Two electrons and a fixed charge of −2 in a trap, lowest ³S state: a moment bootstrap for the energy, and which identities to add

Electrons 1 and 2 move around a fixed centre of charge −2. Their distances from it are a and b, and from each other u, and ∇ acts on the coordinates of both. A harmonic trap of frequency 2 pulls both towards the centre. E is the lowest level with orbital angular momentum 0 whose spatial wave function is antisymmetric in 1 and 2. In atomic units
  H = −∇²/2 + V, with V = 2/a + 2/b + 1/u + 2a² + 2b².
A large variational calculation gives E ≈ 15.78545 (computed). The task is to prove a lower bound without a basis set.

Use Hylleraas's coordinates s = a + b, t = a − b and u. Let p = ab, and let c = (a² + b² − u²)/(2ab) be the cosine of the angle at the centre. So V = 1/u + 2s/p + s² + t², and the configurations are |t| ≤ u ≤ s. The lowest state is unique and has no nodes beyond those that its symmetry forces, so it is χ times a function of s, t and u that is even in t, where χ = st. As ∇²χ = 0, ∇²(χf) = χΔf, where Δf = ∇²f + 2∇χ·∇f/χ. Then
  |∇s|² = 2, |∇t|² = 2, |∇u|² = 2, ∇s·∇t = 0, ∇s·∇u = s(1 − c)/u, ∇t·∇u = t(1 + c)/u, Δs = 4/s + 2s/p, Δt = 4/t − 2t/p, Δu = 8/u.

Let ψ be the lowest state, ⟨X⟩ the mean of X with weight |ψ|², and g = ∇ ln(ψ/χ). For any function f, ⟨f(H − E)⟩ = 0, which after integrating by parts reads
  ⟨f|g|²/2 + f(V − E) − Δf/4⟩ = 0.
For any vector field Y, integrating by parts gives
  ⟨Y·g + div Y/2⟩ = 0,
where div includes the weight |χ|², so that div(h∇v) = ∇h·∇v + hΔv. Here Y and ∇f must stay bounded near the charges, have no jumps, and grow at most like a power, so that no boundary term is left. The bootstrap keeps a few of these identities, forgets that they come from a wave function, and allows any probability distribution of the configuration and of g that satisfies them. The bound is the lowest energy of any allowed distribution. An identity that this distribution already satisfies can't improve it alone. One that it violates may not either, if other distributions tie with it. To prove a bound, add the identities with multipliers, so that f and Y become sums, and κ multiplies the virial theorem, ⟨|g|²/2 − V′/2⟩ = 0, where V′ is the derivative of V with respect to a dilation, which multiplies each term by its degree in length. Completing the square in g gives
  ⟨f(V − E) − κV′/2 − Δf/4 + div Y/2 − |Y|²/(2(f + κ))⟩ ≤ 0, provided that f ≥ 0 and f + κ ≥ 0.
So if the function in these brackets is nowhere negative with E₀ in place of E, then (E − E₀)⟨f⟩ ≥ 0, and E ≥ E₀. “Proved” means that this was verified rigorously for all configurations by Bernstein subdivision. Proved bounds are rounded down, and the gaps and their percentages come from the bounds and E as printed. Limits are for ε → 0⁺, and a vanishing probability can still add to a mean that is large there. The distributions are rounded, so they meet even the kept identities only to within about 3% of their terms.

Each round scans a list of 25 simple identities for single additions, taking each f with its matching Y. It also looks for groups, by adding all the identities up to some degree and, if they gain, dropping the least useful in turn. It sets aside additions that gain too little, are numerically doubtful, or would bring more than 8 new identities or 20 in all. Of the rest it keeps the one with the largest estimate of ln(old gap/new gap)/(n + 1), even if another has a better bound. Here n is the number of identities added, and the gap is to the computed E. Any other additions shown are picked afterwards, and only if their bounds are worse and don't nearly tie. The tests on the distributions also come afterwards, and play no part in the choice.

Start with (1) and (2):
  (1) f = 1: ⟨|g|²⟩/2 + ⟨1/u⟩ + 2⟨s/p⟩ + ⟨s²⟩ + ⟨t²⟩ − E = 0.
  (2) Y = ∇s: ⟨∇s·g⟩ + 2⟨1/s⟩ + ⟨s/p⟩ = 0.
With f = 1 and Y = 1.5∇s, E ≥ 10.7 is proved, which leaves a gap of 5.1 to the computed E.
The allowed distribution with the lowest energy is about this one (computed), which no wave function has:
  probability 1 at s = 2.07, t = 0, u = 2.07 (in line on opposite sides of the centre), with g = −1.5∇s

Round 1. Some of the candidate identities, tested on this distribution with E = 10.7:
  (3) Y = s∇u: ⟨s∇u·g⟩ + ⟨s(9 − c)/u⟩/2 = 0.
    Here the left side is −6.21 + 5.00 ≈ −1.21.
  (4) Y = ∇u: ⟨∇u·g⟩ + 4⟨1/u⟩ = 0.
    Here the left side is −3.00 + 1.93 ≈ −1.07.
  (5) Y = t∇t: ⟨t∇t·g⟩ + 3 − ⟨t²/p⟩ = 0.
    Here the left side is 0 + 3.00 + 0 ≈ 3.00.
  (6) Y = s∇s: ⟨s∇s·g⟩ + 3 + ⟨s²/p⟩ = 0.
    Here the left side is −6.21 + 3.00 + 4.00 ≈ 0.79.
  (7) f = s: ⟨s|g|²⟩/2 − ⟨1/s⟩ + ⟨s/u⟩ − ⟨s/p⟩/2 + 2⟨s²/p⟩ + ⟨s³⟩ + ⟨st²⟩ − E⟨s⟩ = 0.
    Here the left side is 4.7 − 0.5 + 1.0 − 1.0 + 8.0 + 8.9 + 0 − 22.1 ≈ −1.0.
Adding identities to those kept so far would give (computed):
  (3): no gain (meaning under about 1% of what is left to gain)
  (4): E ≥ 10.8
  (5), (6) and (7): E ≥ 15.4
Keep (5), (6) and (7). Leaving one of them out would give, for example (computed):
  (5) and (6) alone: E ≥ 14.7
  (6) and (7) alone: E ≥ 11.9
With f = 1 + 0.08s and Y = (1.4s − 1.32)∇s + 1.4t∇t, E ≥ 15.39 is proved, which leaves a gap of 0.40.
The allowed distribution with the lowest energy is about this one (computed), which no wave function has:
  probability 0.81 at s = 2.52, t = 1.09, u = 2.52 (in line on opposite sides of the centre), with g = −1.84∇s − 1.27∇t
  probability 0.19 at s = 1.24, t = 0, u = 1.24 (in line on opposite sides of the centre), with g = −0.378∇s

Round 2. Some of the candidate identities, tested on this distribution with E = 15.39:
  (8) Y = u∇u: ⟨u∇u·g⟩ + 5 = 0.
    Here the left side is −7.69 + 5.00 ≈ −2.69.
  (9) The virial theorem, from ⟨[H, G]⟩ = 0 for the generator G of dilations: ⟨|g|²⟩/2 + ⟨1/u⟩/2 + ⟨s/p⟩ − ⟨s²⟩ − ⟨t²⟩ = 0.
    Here the left side is 4.08 + 0.24 + 2.19 − 5.44 − 0.96 ≈ 0.11.
  (10) Y = u∇s: ⟨u∇s·g⟩ + ⟨s(1 − c)/u⟩/2 + 2⟨u/s⟩ + ⟨su/p⟩ = 0.
    Here the left side is −7.69 + 1.00 + 2.00 + 4.75 ≈ 0.06.
  (4) as above.
    Here the left side is −3.12 + 1.90 ≈ −1.22.
Adding identities to those kept so far would give (computed):
  (8): E ≥ 15.49
  (9): no gain
  (10): no gain
  (4): E ≥ 15.54
Keep (4). With f = 1 + 0.08s and Y = (1.4s − 1.19)∇s + 1.42t∇t − 0.17∇u, E ≥ 15.53 is proved, which leaves a gap of 0.26.
The allowed distribution with the lowest energy is about this one (computed), which no wave function has:
  probability 0.82 at s = 2.52, t = 1.1, u = 1.8 (78° apart as seen from the centre), with g = −1.95∇s − 1.3∇t + 0.14∇u
  probability 0.18 at s = 1.23, t = 0, u = 1.23 (in line on opposite sides of the centre), with g = −0.484∇s + 0.155∇u

Round 3. Some of the candidate identities, tested on this distribution with E = 15.53:
  (11) Y = s²∇s: ⟨s²∇s·g⟩ + 4⟨s⟩ + ⟨s³/p⟩ = 0.
    Here the left side is −19.7 + 9.2 + 11.1 ≈ 0.6.
  (8) as above.
    Here the left side is −4.33 + 5.00 ≈ 0.67.
  (12) Y = st∇t: ⟨st∇t·g⟩ + 3⟨s⟩ − ⟨st²/p⟩ = 0.
    Here the left side is −5.67 + 6.86 − 1.95 ≈ −0.76.
  (13) f = t²: ⟨t²|g|²⟩/2 − 3 + ⟨t²/u⟩ + ⟨t²/p⟩ + 2⟨st²/p⟩ + ⟨s²t²⟩ + ⟨t⁴⟩ − E⟨t²⟩ = 0.
    Here the left side is 5.0 − 3.0 + 0.6 + 0.8 + 3.9 + 6.3 + 1.2 − 15.4 ≈ −0.6.
  (14) Y = t²∇s: ⟨t²∇s·g⟩ + 2⟨t²/s⟩ + ⟨st²/p⟩ = 0.
    Here the left side is −3.72 + 0.79 + 1.95 ≈ −0.98.
  (9) as above.
    Here the left side is 4.18 + 0.30 + 2.19 − 5.48 − 0.99 ≈ 0.20.
Adding identities to those kept so far would give (computed):
  (11): E ≥ 15.637
  (8): E ≥ 15.552
  (12): E ≥ 15.587
  (13) and (14): E ≥ 15.562
  (9): no gain
Keep (11). With f = 1 + 0.218s and Y = (−1.1 + 1.14s + 0.2s²)∇s + 1.83t∇t − 0.23∇u, E ≥ 15.633 is proved, which leaves a gap of 0.15.
One more round was tried, but did not end in a better proved bound.

With 7 identities, the gap is 3.0% of the first one.